Closing an energy window from both sides: 10 electrons in 8 orbitals of the molecule CH₃FO (SMILES COF) with its C–O bond stretched to 2.60 Å

The molecule CH₃FO (SMILES COF), with its C–O bond stretched from 1.39 to 2.60 Å. Its heavy atoms lie in the xy plane. Bond lengths in Å: C–H4, C–H6 1.09. We keep 10 electrons in 8 localized RHF/cc-pVDZ orbitals, and freeze the other 16. Filled in the mean field: 1 = σ(C–H4), 2 = σ(C–H6), 3 = p(F), 4 = σ(C–O), 5 = pz(O). Empty: 6 = σ*(C–O), 7 = σ*(C–H4), 8 = σ*(C–H6).

H = Σ h_pq E_pq + ½ Σ (pq|rs)(E_pq E_rs − δ_qr E_ps), where E_pq = a_p†a_q + b_p†b_q, and a and b annihilate up and down electrons. Our bounds are for this finite model, defined by these rounded integrals, with h_pq = h_qp, (pq|rs) = (qp|rs) = (rs|pq) and all others zero. Repulsion integrals under 12 were replaced by their mean field. All energies are in millihartree.
h11 = −3486, h22 = −3486, h33 = −3370, h44 = −3769, h55 = −3825, h66 = −3427, h77 = −2563, h88 = −2563, h12 = −156, h13 = −1, h14 = −14, h15 = 4, h16 = −30, h17 = −278, h18 = −59, h23 = −1, h24 = −14, h25 = −4, h26 = −30, h27 = −59, h28 = −278, h34 = −62, h36 = 27, h46 = 240, h47 = 7, h48 = 7, h67 = −63, h68 = −63, h78 = −19
(11|11) = 712, (11|22) = 417, (11|33) = 155, (11|44) = 251, (11|55) = 180, (11|66) = 434, (11|77) = 637, (11|88) = 409, (22|22) = 712, (22|33) = 155, (22|44) = 251, (22|55) = 180, (22|66) = 434, (22|77) = 409, (22|88) = 637, (33|33) = 893, (33|44) = 302, (33|55) = 337, (33|66) = 221, (33|77) = 151, (33|88) = 151, (44|44) = 578, (44|55) = 591, (44|66) = 400, (44|77) = 243, (44|88) = 243, (55|55) = 801, (55|66) = 341, (55|77) = 177, (55|88) = 177, (66|66) = 514, (66|77) = 416, (66|88) = 416, (77|77) = 629, (77|88) = 400, (88|88) = 629
(12|12) = 16, (16|16) = 33, (17|17) = 153, (18|18) = 19, (26|26) = 33, (27|27) = 19, (28|28) = 153, (36|36) = 13, (45|45) = 32, (46|46) = 148, (67|67) = 24, (68|68) = 24, (78|78) = 18
(11|12) = 18, (11|26) = −14, (11|27) = 30, (11|28) = 94, (11|34) = −13, (11|36) = −30, (11|46) = 111, (11|47) = 23, (11|68) = −24, (22|12) = 18, (22|16) = −14, (22|17) = 94, (22|18) = 30, (22|34) = −13, (22|36) = −30, (22|46) = 111, (22|48) = 23, (22|67) = −24, (33|36) = 79, (33|46) = −65, (44|16) = 17, (44|17) = 36, (44|26) = 17, (44|28) = 36, (44|46) = −140, (44|47) = −14, (44|48) = −14, (44|67) = 15, (44|68) = 15, (55|16) = 12, (55|17) = 17, (55|26) = 12, (55|28) = 17, (55|34) = 17, (55|46) = −202, (55|47) = −19, (55|48) = −19, (55|67) = 15, (55|68) = 15, (66|17) = 99, (66|28) = 99, (66|36) = −30, (66|46) = 57, (66|78) = −13, (77|17) = −18, (77|27) = 23, (77|28) = 93, (77|34) = −13, (77|36) = −28, (77|46) = 105, (77|47) = 21, (77|68) = −18, (88|17) = 93, (88|18) = 23, (88|28) = −18, (88|34) = −13, (88|36) = −28, (88|46) = 105, (88|48) = 21, (88|67) = −18
(12|18) = 15, (12|27) = 15, (12|78) = 13, (14|16) = 15, (16|26) = 15, (16|67) = 24, (17|28) = 40, (17|46) = 34, (18|27) = 12, (18|78) = 16, (24|26) = 15, (26|68) = 24, (27|78) = 16, (28|46) = 34, (34|46) = −14, (36|46) = −16, (45|56) = −17, (46|47) = 12, (46|48) = 12

We want a narrow window on the energy E of the lowest singlet. Is the lower bound or the trial state more at fault? The variational 2-RDM (two-electron reduced density matrix) lower bound, or bootstrap, is a semidefinite program. Its unknowns are the one- and two-body moments (expectation values), and it minimizes ⟨H⟩ under conditions that the true state meets. The moments that it finds, the minimizer, need not be those of any state. They can be taken real, and averaged over spin rotations. We start with the sum rules ⟨N⟩ = 10, ⟨E_pq N⟩ = 10⟨E_pq⟩ and ⟨S²⟩ = 0, and with ⟨O†O⟩ ≥ 0 for every O that removes two electrons (the P condition), adds two (Q) or moves one (G). At each step we try further conditions, going on to larger ones, up to a limit, if none gains much. We shortlist them by their results, and from that list keep the cheapest that gains at least three quarters as much as the best. We then try some larger trial states, and take the smallest that would gain more than that condition did. As if full CI were out of reach, we allow at most 999 coefficients.

For orbital 1, say, α1 = a1†a1, β1 = b1†b1, α1′ = 1 − α1, n1 = E11, m1 = 2 − n1, S1 is its spin, and z1 and s1 project on zero and single occupation. A configuration lists the number of electrons in each orbital. The upper bound comes from a cheap configuration-interaction (CI) trial state, here CI in the configurations 22222000, 22202200, 02222020, 20222002, 12212110, 21212101, 11222011, 20222200, 02222200 and 22112200, at −21061.680. Its main configurations, with their weights rounded down, are 22222000 94.1%, 22202200 3.8%, 02222020 0.69%, 20222002 0.69%, 22112200 0.23%, 12212110 0.10%. We start from the minimizer's likeliest configuration, and add others, now and later, in order of their gains in perturbation theory. Numbers are computed in floating point unless they are called proved. Proved bounds are rounded outwards. Unproved energies and gains can be off by 1 in their last digit, as we round them so that they add up. Working uses the printed numbers, an expectation value given without working uses the unrounded moments, and a 0 may be a small number rounded.

Step 1. P, Q and G give −21094.891, which leaves a gap of 33.211. We show a few of the moments, rounded, in units of 10⁻⁵. We mostly pick ones that differ a lot from the trial state's, or that a test below depends on.
moment | meaning | trial state | minimizer
m4 | holes in σ(C–O) | 8138 | 28496
n6 | electrons in σ*(C–O) | 8613 | 28967
z1 | σ(C–H4) empty | 756 | 1006
m1m2 | holes in σ(C–H4) times holes in σ(C–H6) | 94 | 1391
m1n7 | holes in σ(C–H4) times electrons in σ*(C–H4) | 2977 | 4406
S1·S8 | spin correlation of σ(C–H4) and σ*(C–H6) | 23 | 144
E64 | an electron from σ(C–O) to σ*(C–O) | 0 | 20968
Against the trial state, the minimizer changes the terms of H that move no electrons by +88.77. Among the others, it saves most on moving an electron from σ(C–O) to σ*(C–O) (−50.11), then a pair from σ(C–O) to σ*(C–O) (−26.41).

Erdahl's T1 condition is ⟨O†O + OO†⟩ ≥ 0 for any sum O of products of three annihilators. The three-body terms cancel. T2 is like T1, but for products of a creator followed by two annihilators. The negative eigenvalues of the whole T1 matrix, over spin orbitals, add up to −15186 in those units, with most weight on products of the orbitals 167 (7%), 268 (7%), 127 (6%) and 128 (6%). Those of T2 add up to −80444, led by 6†17 (3%), 6†28 (3%), 4†17 (3%) and 4†28 (3%).

To find the numbered tests, we scan thousands of simple inequalities at the minimizer, and pick a few that it breaks, favouring short ones with a large estimated gain.

(1) The spin of σ*(C–H6) can couple to σ(C–H4) only while that holds one electron, and S1·S8 is −¾ in a singlet and ¼ in a triplet. So S1·S8 ≤ ¼ s1.
⟨¼ s1 − S1·S8⟩ = ¼(479) − 144 = −24.25, which is impossible. The trial state gives 25.8.

(2) This tests the amplitude for moving an electron from σ(C–H4) to σ(C–H6) with the T2 operators u = b1†a1a7, v = b2†a1a7 and w = b2†a2a7, writing (u,v) for ⟨u†v + vu†⟩.
(u,u) = ⟨α1β1′α7 + α1′β1α7′⟩ = ⟨α1′ − α1′β1′ − α1′α7 + β1′α7⟩ = 1246 − 1006 − 1200 + 1003 = 43
(v,v) = ⟨α1β2′α7 + α1′β2α7′⟩ = ⟨α1′ − α1′β2′ − α1′α7 + β2′α7⟩ = 1246 − 396 − 1200 + 360 = 10
(w,w) = ⟨α2β2′α7 + α2′β2α7′⟩ = ⟨α2′ − α2′β2′ − α2′α7 + β2′α7⟩ = 1246 − 1006 − 264 + 360 = 336
(u,v) = ⟨b2†b1α1′ − b2†b1α7⟩ = −8 − 44 = −52
(u,w) = ⟨−a1†b2†b1a2⟩ = −96
(v,w) = ⟨−a2†a1 + a2†a1β2′ + a2†a1α7⟩ = −146 + (−8) + 69 = −85
For O = 2u + 2v + w, (O,O) = 4(43) + 4(10) + 336 + 8(−52) + 4(−96) + 4(−85) = −592, which is impossible. The trial state gives 295.

T2′ extends T2 by letting each of its two squares add its own single annihilators, on any of the same orbitals, to O. Braces limit O to some orbitals. Three sets in braces give the orbitals for each of O's three factors. Doublet or quartet limits O to that spin.
A condition's cost is its number of Lagrange multipliers: one for an equation or inequality, and r(r + 1)/2 for each spin block with r rows, which makes 6304 for P, Q and G. Its least eigenvalue is that of its matrix at the current minimizer, in the moments' units, with a row for each distinct product of operators. Its gain is the rise in the bound when we add it and solve again.
To search for good orbitals for a type of condition, we estimate the gains of many choices, solve with up to three of the most promising, and list the best. Other candidates may just take the orbitals of a numbered test. In all we solve with 11 conditions, and list 7.
condition | cost | least eigenvalue | gain
(2) with any coefficients | 6 | −68 | 0.076
(1) for every choice of orbitals | 56 | – | 0.013
T2 on {1,2}†{7,8}{1,2,8} | 308 | −294 | 0.528
(2) for every choice of orbitals | 336 | – | 0.123
T2′ on {1,2,8} | 606 | −233 | 0.370
doublet T2 on {1,2,6,8}†{7,8}{1,2,7} | 990 | −341 | 0.842
T1 on {1,2,4}{6,7,8}{1,2,4,6} | 1023 | −498 | 1.952
We keep T1 on {1,2,4}{6,7,8}{1,2,4,6}, and the gap falls to 31.259.

We can also lower the upper bound. The trial state has 13 coefficients, one for each spin-adapted configuration, and we try some with more.
trial state | coefficients | fall in energy
the same CI with 22212100, 22202110, 22202101, 12202210 and 21202201 added | 18 | 17.775
the same CI with 22212100, 22202110, 22202101, 12202210, 21202201, 02202220, 20202202 and 00222022 added | 21 | 20.506
CISD (up to two electrons moved from 22222000) | 136 | 19.632
multireference CISD (up to two electrons moved from 22222000, 22202200 or 02222020) | 317 | 26.103
We move to the same CI with 22212100, 22202110, 22202101, 12202210 and 21202201 added, at −21079.455, and the gap falls to 13.484.

Step 2. The unit is now 10⁻⁴.
moment | meaning | trial state | minimizer
m4 | holes in σ(C–O) | 2094 | 2813
n6 | electrons in σ*(C–O) | 2114 | 2875
m2n7 | holes in σ(C–H6) times electrons in σ*(C–H4) | 8 | 86
m2n8 | holes in σ(C–H6) times electrons in σ*(C–H6) | 276 | 413
E64 | an electron from σ(C–O) to σ*(C–O) | 1829 | 2088
With K = n6 + n7 + n8 electrons excited, ⟨K(K − 1)⟩/⟨K⟩ would be 1 for double excitations alone. It is 0.85 in the trial state and 1.02 in the minimizer, whose excitations come in larger bunches.

The negative eigenvalues of T1 add up to −669, led by 178 (12%), 278 (12%), 146 (10%) and 246 (10%). Those of T2 add up to −3756, led by 6†46 (3%), 6†17 (3%), 6†28 (3%) and 1†28 (3%).

(3) X = β7 + α8 − α2′ takes integer values, so X(X − 1) ≥ 0.
⟨½X(X − 1)⟩ = ⟨α2′ − α2′β7 − α2′α8 + β7α8⟩ = 122 − 25 − 113 + 10 = −6, which is impossible. The trial state gives 5.7.

(4) This tests the amplitude for moving an electron from σ(C–H4) to σ(C–H6) with the T2 operators u = b1†a2a8, v = b1†a1a8 and w = b2†a2a8.
(u,u) = ⟨β1′α2α8 + β1α2′α8′⟩ = ⟨α2′ − β1′α2′ + β1′α8 − α2′α8⟩ = 122 − 39 + 25 − 113 = −5, which is already impossible
(v,v) = ⟨α1β1′α8 + α1′β1α8′⟩ = ⟨α1′ − α1′β1′ − α1′α8 + β1′α8⟩ = 122 − 97 − 18 + 25 = 32
(w,w) = ⟨α2β2′α8 + α2′β2α8′⟩ = ⟨α2′ − α2′β2′ − α2′α8 + β2′α8⟩ = 122 − 97 − 113 + 94 = 6
(u,v) = ⟨−a2†a1 + a2†a1β1′ + a2†a1α8⟩ = −25 + 5 + 10 = −10
(u,w) = ⟨b2†b1α2′ − b2†b1α8⟩ = 5 − 9 = −4
(v,w) = ⟨−a1†b2†b1a2⟩ = −11
For O = 2u + v + w, (O,O) = 4(−5) + 32 + 6 + 4(−10) + 4(−4) + 2(−11) = −60, which is impossible. The trial state gives 28.7.

We can ask that a few orbitals have a positive reduced density matrix, with only the electron numbers and spins that the other orbitals can complete. Its higher moments are new unknowns, shared with any other condition on those orbitals. A density matrix has a row for each allowed state. Higher moments are chosen to make the least eigenvalue as large as possible, even where kept conditions share them.
We solve with 17 conditions, and list 9. From a long list like this one we also drop some at random, but never the best of all.
condition | cost | least eigenvalue | gain
T2 on {1,2}†{8}{1,2} | 46 | −12 | 0.276
density matrix of {2,7,8} | 105 | −0.73 | 0.100
(3) for every choice of orbitals | 168 | – | 0.063
T2 on {1,2,8} | 423 | −17 | 0.353
density matrix of {1,2,7,8} | 902 | −0.73 | 1.336
doublet T2 on {1,2,6,8}†{7,8}{1,2,7} | 990 | −19 | 0.460
quartet T2 on {1,2,7,8}†{1,2,6,7,8}{2,4,6,7,8} | 1830 | −20 | 1.269
T1 on {1,2,4,6,7,8} | 2695 | −27 | 1.688
T2 on {1,2,6,7,8}†{7,8}{1,2,4,7} | 3480 | −20 | 0.918
We keep the density matrix of {1,2,7,8}, and the gap falls to 12.148.

trial state | coefficients | fall in energy
the same CI with 02202220 and 20202202 added | 20 | 2.526
the same CI with 02202220, 20202202, 22212010 and 22212001 added | 22 | 3.668
the same CI with 02202220, 20202202, 22212010, 22212001, 02212120, 20212102, 12222010 and 21222001 added | 26 | 6.148
CISD (up to two electrons moved from 22222000) | 136 | 1.857
We move to the same CI with 02202220 and 20202202 added, at −21081.981, and the gap falls to 9.622.

Step 3.
moment | meaning | trial state | minimizer
m4 | holes in σ(C–O) | 2247 | 2850
n6 | electrons in σ*(C–O) | 2266 | 2898
S4·S6 | spin correlation of σ(C–O) and σ*(C–O) | −348 | −522
E64 | an electron from σ(C–O) to σ*(C–O) | 1838 | 2106
E64² | a pair from σ(C–O) to σ*(C–O) | −5355 | −5601
Against the trial state, the minimizer changes the terms of H that move no electrons by +34.74. Among the others, it saves most on moving an electron from σ(C–O) to σ*(C–O) (−14.59).

The negative eigenvalues of T1 add up to −448, led by 146 (7%), 246 (7%), 167 (7%) and 268 (7%). Those of T2 add up to −2668, led by 6†46 (4%), 4†46 (3%), 6†17 (3%) and 6†28 (3%).

We solve with 15 conditions, and list 8.
condition | cost | least eigenvalue | gain
density matrix of {1,4,6,7} | 902 | −0.44 | 0.244
quartet T2 on {1,2,6,7,8} | 1275 | −11 | 0.278
T1 on {1,6,8}{2,6,7}{1,2,4,6,7} | 1446 | −15 | 0.370
T1 on {1,2,4,6,7,8} | 2695 | −18 | 0.809
doublet T2 on {1,2,4,6,7,8}†{1,6}{1,2,4,6,7} | 4656 | −14 | 0.146
T1 on {1,2,3,4,6,7,8} | 6958 | −25 | 1.168
quartet T2 on {1,2,3,4,6,7,8} | 10878 | −25 | 1.207
doublet T2 on {1,2,4,6,8}†{4,6,7,8}{1,2,6,7,8} | 12090 | −24 | 0.677
We keep T1 on {1,2,3,4,6,7,8}, and the gap falls to 8.454.

trial state | coefficients | fall in energy
the same CI with 02212120, 20212102, 22212010 and 22212001 added | 24 | 2.788
multireference CISD (up to two electrons moved from 22222000 or 22202200) | 228 | 4.451
CI with at most two singly occupied orbitals | 476 | −0.165
CISDTQ (up to four electrons moved from 22222000) | 901 | 7.190
We move to the same CI with 02212120, 20212102, 22212010 and 22212001 added, at −21084.769, and the gap falls to 5.666.

Step 4.
moment | meaning | trial state | minimizer
m4 | holes in σ(C–O) | 2554 | 2814
n6 | electrons in σ*(C–O) | 2543 | 2859
m4n6 | holes in σ(C–O) times electrons in σ*(C–O) | 4383 | 4780
E43 | an electron from p(F) to σ(C–O) | 254 | 495
E64 | an electron from σ(C–O) to σ*(C–O) | 2021 | 2098

The negative eigenvalues of T1 add up to −76, led by 578 (27%), 577 (8%), 588 (8%) and 178 (5%). Those of T2 add up to −848, led by 4†46 (5%), 6†46 (5%), 5†12 (3%) and 1†57 (3%).

We solve with 10 conditions, and list 8.
condition | cost | least eigenvalue | gain
density matrix of {2,4,5,8} | 902 | −0.11 | 0.011
T2 on {1,2,4,5,8}†{2,8}{4,5,8} | 1865 | −1.7 | 0.001
T2′ on {2,5,6,8} | 2928 | −2.9 | 0.002
quartet T2 on {1,2,3,4,6,7,8} | 10878 | −5.6 | 0.226
doublet T2 on {1,4,5,6,7,8}†{1,4,5,6}{4,6,7,8} | 14196 | −1.7 | 0.002
all of T1 | 15792 | −5.9 | 0.023
T2′ on {1,2,4,6,7,8} | 30201 | −15 | 0.869
T2 on {1,2,4,5,6,7,8}†{1,4,6,8}{2,4,5,6,7} | 39018 | −13 | 0.308
We keep T2′ on {1,2,4,6,7,8}, and the gap falls to 4.797.

trial state | coefficients | fall in energy
the same CI with 12222010 and 21222001 added | 26 | 0.834
the same CI with 12222010, 21222001, 22122100, 00222022, 11202211, 22022200, 11222200, 11222020 and 11222002 added | 34 | 2.268
CI with no singly occupied orbital (DOCI) | 56 | −27.593
CISDT (up to three electrons moved from 22222000) | 466 | 0.171
We move to the same CI with 12222010, 21222001, 22122100, 00222022, 11202211, 22022200, 11222200, 11222020 and 11222002 added, at −21087.037, and the gap falls to 2.529.

Step 5.
moment | meaning | trial state | minimizer
m4 | holes in σ(C–O) | 2668 | 2803
n6 | electrons in σ*(C–O) | 2676 | 2841
m4n6 | holes in σ(C–O) times electrons in σ*(C–O) | 4547 | 4757
E43 | an electron from p(F) to σ(C–O) | 377 | 496
E64 | an electron from σ(C–O) to σ*(C–O) | 2090 | 2091
Against the trial state, the minimizer changes the terms of H that move no electrons by +9.95. Among the others, it saves most on moving an electron from σ(C–O) to σ*(C–O) (−2.57), then an electron from p(F) to σ(C–O) (−1.56), then an electron from σ*(C–O) to σ*(C–H4) (−0.81).

The negative eigenvalues of T1 add up to −35, led by 578 (20%), 178 (20%), 278 (20%) and 177 (5%). Those of T2 add up to −224, led by 4†46 (5%), 6†46 (4%), 1†28 (3%) and 2†17 (3%).

condition | cost | least eigenvalue | gain
all of T1 | 15792 | −3.5 | 0.009
quartet T2 | 25200 | −3.3 | 0.012
T2 on {1,2,4,5,6,7,8}†{1,4,6,8}{2,4,5,6,7} | 39018 | −3.8 | 0.015
The last addition has cut the gain of T2 on {1,2,4,5,6,7,8}†{1,4,6,8}{2,4,5,6,7} from 0.308 to 0.015. We keep quartet T2, and the gap falls to 2.517.

trial state | coefficients | fall in energy
CI with a fixed number of electrons in each group of orbitals (2 in {1,7}, 2 in {2,8}, 2 in {3}, 2 in {4,6}, 2 in {5}) | 37 | −10.042
the same CI with 12112210 and 21112201 added | 38 | 0.243
the same CI with 12112210, 21112201, 22112110, 22112101, 20222020, 02222002, 02112220 and 20112202 added | 46 | 0.899
multireference CISD (up to two electrons moved from 22222000, 22202200 or 22212100) | 298 | 1.261
We move to the same CI with 12112210 and 21112201 added, at −21087.280, and the gap falls to 2.274.

We stop here, as the conditions' gains have become small next to their total so far.

These five additions cost 64284. Leaving out each addition in turn would lose 0.000, 0.003, 0.010, 0.638 and 0.012. So T1 on {1,2,4}{6,7,8}{1,2,4,6} could now be dropped. For comparison, with the last trial state, P, Q and G would leave 3.478 with all of T1 at a cost of 15792, or 2.127 with all of T2′ at a cost of 164856.

For the conditions that we kept, the Lagrange multipliers write H as a constant plus terms with nonnegative expectation values (a sum-of-squares certificate, too long to print). Rounding them and the trial state, checking in exact arithmetic and rounding the result outwards proves −21089.555 ≤ E ≤ −21087.280.
Evaluating the certificate in the trial state shows where the remaining gap is, rounded so as to add up: 0.003 in P, 0.202 in Q, 0.309 in G, 0.032 in the density matrix of {1,2,7,8}, 0.161 in T1 on {1,2,3,4,6,7,8}, 1.368 in T2′ on {1,2,4,6,7,8} and 0.199 in quartet T2. The other condition has under 0.001. Full CI, which is affordable here, gives −21089.280, so 2.000 of the gap is the trial state's own error.